Ground-state bootstrap of a star of quartic oscillators

On the whole of ℝ⁴, with ħ = 1, H = ½(p_x² + p_y² + p_z² + p_w²) + V and
  V = (x⁴ + y⁴ + z⁴ + w⁴) + 3[(x² − w²)² + (x² − y²)² + (x² − z²)²].
Bound the ground energy E₀ on both sides.

Bounds, including derived ones, are rounded outwards (lower ones down, upper ones up). Widths, growth factors and percentages come from the printed numbers.

Expanded, V = 10x⁴ − 6x²y² − 6x²z² − 6x²w² + 4y⁴ + 4z⁴ + 4w⁴. The ground state is invariant under w → −w, z → −z, y → −y, x → −x, (z, w) → (w, z) and (y, z) → (z, y). The partial derivatives of V are
  V_x = 40x³ − 12xy² − 12xz² − 12xw²
  V_y = −12x²y + 16y³
  V_z = −12x²z + 16z³
  V_w = −12x²w + 16w³
Stationarity, ⟨[H, O]⟩ = 0, gives
  O = xp_x: ⟨p_x²⟩ = 40⟨x⁴⟩ − 12⟨x²y²⟩ − 12⟨x²z²⟩ − 12⟨x²w²⟩
  O = yp_y: ⟨p_y²⟩ = −12⟨x²y²⟩ + 16⟨y⁴⟩
So E₀ = ⟨ε⟩, with ε = 30x⁴ − 18x²y² − 18x²z² − 18x²w² + 12y⁴ + 12z⁴ + 12w⁴.

Every state has ⟨O†O⟩ ≥ 0, and the ground state also has ⟨O†[H, O]⟩ ≥ 0, as O cannot lower its energy. For O = ∂_x + W, with a polynomial W, these are ⟨P⟩ ≥ 0 and ⟨N⟩ ≥ 0, where
  P = xV_x + W² − W_x, N = ½V_xx − 2WV_x + 0.5|∇W|², and likewise in the other variables.

From below:
  O = ∂_x + 1.3x: P₁ = 40x⁴ − 12x²y² − 12x²z² − 12x²w² + 1.69x² − 1.3
  O = ∂_y + 1.3y: P₂ = −12x²y² + 16y⁴ + 1.69y² − 1.3
  O = ∂_z + 1.3z: P₃ = −12x²z² + 16z⁴ + 1.69z² − 1.3
  O = ∂_w + 1.3w: P₄ = −12x²w² + 16w⁴ + 1.69w² − 1.3
  ε − 0.5P₁ − 0.5P₂ − 0.5P₃ − 0.5P₄ = 10x⁴ − 6x²y² − 6x²z² − 6x²w² + 4y⁴ + 4z⁴ + 4w⁴ − 0.845x² − 0.845y² − 0.845z² − 0.845w² + 2.6
This equals 1.8 + vᵀGv, where the positive pivots of G's Gaussian elimination show that it is a sum of squares:
  v = (w², z², y², x², 1), G = [4, 0, 0, −3, −0.4225; 0, 4, 0, −3, −0.4225; 0, 0, 4, −3, −0.4225; −3, −3, −3, 10, −0.4225; −0.4225, −0.4225, −0.4225, −0.4225, 0.8], pivots ≈ 4.0, 4.0, 4.0, 3.3, 0.086
Hence E₀ ≥ 1.8.

From above:
  O = ∂_x + 8.8x: N₅ = −704x⁴ + 211.2x²y² + 211.2x²z² + 211.2x²w² + 60x² − 6y² − 6z² − 6w² + 38.72
  O = ∂_y + 5.6y: N₆ = 134.4x²y² − 179.2y⁴ − 6x² + 24y² + 15.68
  O = ∂_z + 5.6z: N₇ = 134.4x²z² − 179.2z⁴ − 6x² + 24z² + 15.68
  O = ∂_w + 5.6w: N₈ = 134.4x²w² − 179.2w⁴ − 6x² + 24w² + 15.68
  −ε − 0.06N₅ − 0.09N₆ − 0.09N₇ − 0.09N₈ = 12.24x⁴ − 6.768x²y² − 6.768x²z² − 6.768x²w² + 4.128y⁴ + 4.128z⁴ + 4.128w⁴ − 1.98x² − 1.8y² − 1.8z² − 1.8w² − 6.5568
This equals −10 + vᵀGv:
  v = (w², z², y², x², 1), G = [4.128, 0, 0, −3.384, −0.9; 0, 4.128, 0, −3.384, −0.9; 0, 0, 4.128, −3.384, −0.9; −3.384, −3.384, −3.384, 12.24, −0.99; −0.9, −0.9, −0.9, −0.99, 3.4432], pivots ≈ 4.1, 4.1, 4.1, 3.9, 0.24
Hence E₀ ≤ 10.

Give weight 1 to x, y, z and w and weight 2 to each momentum. Both conditions, for all O up to a total weight, and stationarity, for products of two such O, form a semidefinite program in the moments. Its least and greatest ⟨H⟩ bound E₀, and its duals are checked exactly. The width between the bounds is relative to the zero-point energy, E₀ − min V ≈ 4.09.

constraints | free moments | lower | upper | width | seconds
⟨V⟩ with position moments only | 6 | 0 | none | — | 0.03
weight 2, without ⟨O†[H, O]⟩ ≥ 0 | 6 | 1.88 | none | — | 0.08
weight 2 (19 operators) | 6 | 1.88 | 9.64 | 1.9 | 0.1
weight 3 (55 operators) | 15 | 4.055 | 4.50 | 0.11 | 0.5
weight 4 (140 operators) | 31 | 4.08998 | 4.107 | 0.0042 | 1
weight 5 (316 operators) | 61 | 4.090959 | 4.09113 | 4.2×10⁻⁵ | 5
weight 6 (660 operators) | 112 | 4.0909800 | 4.09098158 | 3.9×10⁻⁷ | 23

Trial states give E₀ ≤ 4.117 (Hartree product) and E₀ ≤ 4.0909879 (15 oscillator states a variable). The bootstrap's upper bound passes the first at weight 4.

With constraints left out at weight 4, each bound's distance from the opposite end of the best interval, [4.0909800, 4.09098158], grows by the factor in brackets:

restriction | lower | upper
no O above weight 2 mixes three variables | 4.0899 (×1.1) | 4.109 (×1.1)
⟨O†[H, O]⟩ ≥ 0 only to weight 3, stationarity kept | 4.055 (×36) | 4.50 (×26)
⟨O†O⟩ only to weight 3 | 4.059 (×32) | 4.28 (×12)
no O of weight 4 acts on x | 4.072 (×19) | 4.32 (×14)
no O of weight 4 acts on y, z or w | 4.061 (×30) | 4.42 (×21)

The same constraints bound other means. The further columns are uncertified.

mean of | certified at weight 4 | a loose optimum at weight 2, without ⟨O†[H, O]⟩ ≥ 0 | Hartree product state
x² | [0.1667, 0.1702] | 0.40 | 0.17
y² | [0.2011, 0.2031] | 0.40 | 0.20
x²y² | [0.0365, 0.0380] | 0.16 | 0.033
z²w² | [0.0407, 0.0420] | 0.16 | 0.040
x⁴ | [0.0727, 0.0744] | 0.16 | 0.070
p_x² | [1.593, 1.614] | 0.63 | 1.60

The covariance of x² and y² is in [0.0019, 0.0045], so they are correlated. O = y + 0.11x²y − 0.15y³ + 0.01yz² + 0.01yw² has zero mean, ⟨O[H, O]⟩ ≤ 0.4422 and ⟨O²⟩ ≥ 0.1797, so E₁ − E₀ ≤ 2.461 (diagonalization gives 2.433). A Gaussian with variances 0.15, 0.19, 0.19 and 0.19 gives E₀ ≤ 4.269, above the best upper bound by 4.4% of the zero-point energy.